A characteristic polynomial for Rydberg atoms with blockade on a square

The bonds ⟨ij⟩ are 1–2, 1–4, 2–3, 3–4. Each atom is 0 or 1 (excited, at energy δ), and bonded atoms are never both excited. Each allowed flip has amplitude −g. Enclose the lowest eigenvalue E₀ for
  (a) g = 3; δ = −2
  (b) g = 1; δ = −4
  (c) g = 1; δ = 1

Bounds are rounded outwards (lower ones down, upper ones up). Percentages come from the rounded numbers as printed.

(a) No off-diagonal element is positive, so by Perron–Frobenius some ground state is nonnegative and has every symmetry. Up to the site permutations (1 2 3 4) and (1 3), the amplitudes (with their weights) are ψ₁ on 0000 (1), ψ₂ on 1000 (4), ψ₃ on 1010 (2). The weight w counts the configurations that share an amplitude. H is symmetric for the squared norm Σ wψ², and ⟨H⟩ = Σ wψ(Hψ)/Σ wψ². On the amplitudes, H acts as
  (Hψ)₁ = −12ψ₂
  (Hψ)₂ = −3ψ₁ − 2ψ₂ − 3ψ₃
  (Hψ)₃ = −6ψ₂ − 4ψ₃
The sums of the principal minors, size by size, are −2 − 4 = −6; −36 − 10 = −46; 144. So q(x) = det(x − H) = x³ + 6x² − 46x − 144.

Expand about a whole number just below the spectrum: q(−10 + u) = u³ − 24u² + 134u − 84. The roots u are real because H is Hermitian, and positive because the signs alternate. With cₖ the coefficient of uᵏ, Σ 1/u = −c₁/c₀ and Σ 1/u² = (c₁² − 2c₀c₂)/c₀², and each sum exceeds the term of the lowest root. Σ 1/u = 67/42 gives E₀ ≥ −9.3732 (Newton's step), and Σ 1/u² = (134² − 2·84·24)/84² gives E₀ ≥ −10 + 84/√13924 ≥ −9.2882. The quotient of the sums is a weighted mean of the roots, so E₀ ≤ −10 + 134·84/13924 ≤ −9.1916. The trial state ψ = (8, 6, 7) has Hψ = (−72, −57, −64) and ⟨H⟩ = (−576 − 1368 − 896)/(64 + 144 + 98) = −1420/153 ≤ −9.2810.

Hence −9.2882 ≤ E₀ ≤ −9.2810, a gap of 0.14% of the trial energy's depth below the best unsymmetrized configuration (at −4). Numerically (uncertified) E₀ ≈ −9.28407, so the lower bound has 57% of the slack.

(b) Now
  (Hψ)₁ = −4ψ₂
  (Hψ)₂ = −ψ₁ − 4ψ₂ − ψ₃
  (Hψ)₃ = −2ψ₂ − 8ψ₃
The minors add to −4 − 8 = −12; −4 + 30 = 26; 32. So q(x) = x³ + 12x² + 26x − 32.

Now q(−9 + u) = u³ − 15u² + 53u − 23. Σ 1/u = 53/23 gives E₀ ≥ −8.5661, and Σ 1/u² = (53² − 2·23·15)/23² gives E₀ ≥ −9 + 23/√2119 ≥ −8.5004. Their quotient gives E₀ ≤ −9 + 53·23/2119 ≤ −8.4247. The trial state ψ = (1, 2, 8) has Hψ = (−8, −17, −68) and ⟨H⟩ = (−8 − 136 − 1088)/(1 + 16 + 128) = −1232/145 ≤ −8.4965.

Hence −8.5004 ≤ E₀ ≤ −8.4965, a gap of 0.79% of the trial energy's depth below the best unsymmetrized configuration (at −8). Numerically E₀ ≈ −8.49677, so the lower bound has 93% of the slack.

(c) Now
  (Hψ)₁ = −4ψ₂
  (Hψ)₂ = −ψ₁ + ψ₂ − ψ₃
  (Hψ)₃ = −2ψ₂ + 2ψ₃
The minors add to 1 + 2 = 3; −4; −8. So q(x) = x³ − 3x² − 4x + 8.

Now q(−2 + u) = u³ − 9u² + 20u − 4. Σ 1/u = 5 gives E₀ ≥ −1.8000, and Σ 1/u² = (20² − 2·4·9)/4² gives E₀ ≥ −2 + 4/√328 ≥ −1.7792. Their quotient gives E₀ ≤ −2 + 20·4/328 ≤ −1.7560. The trial state ψ = (9, 4, 2) has Hψ = (−16, −7, −4) and ⟨H⟩ = (−144 − 112 − 16)/(81 + 64 + 8) = −16/9 ≤ −1.7777.

Hence −1.7792 ≤ E₀ ≤ −1.7777, a gap of 0.084% of the trial energy's depth below the best unsymmetrized configuration (at 0). Numerically E₀ ≈ −1.77846, so the upper bound has 51% of the slack.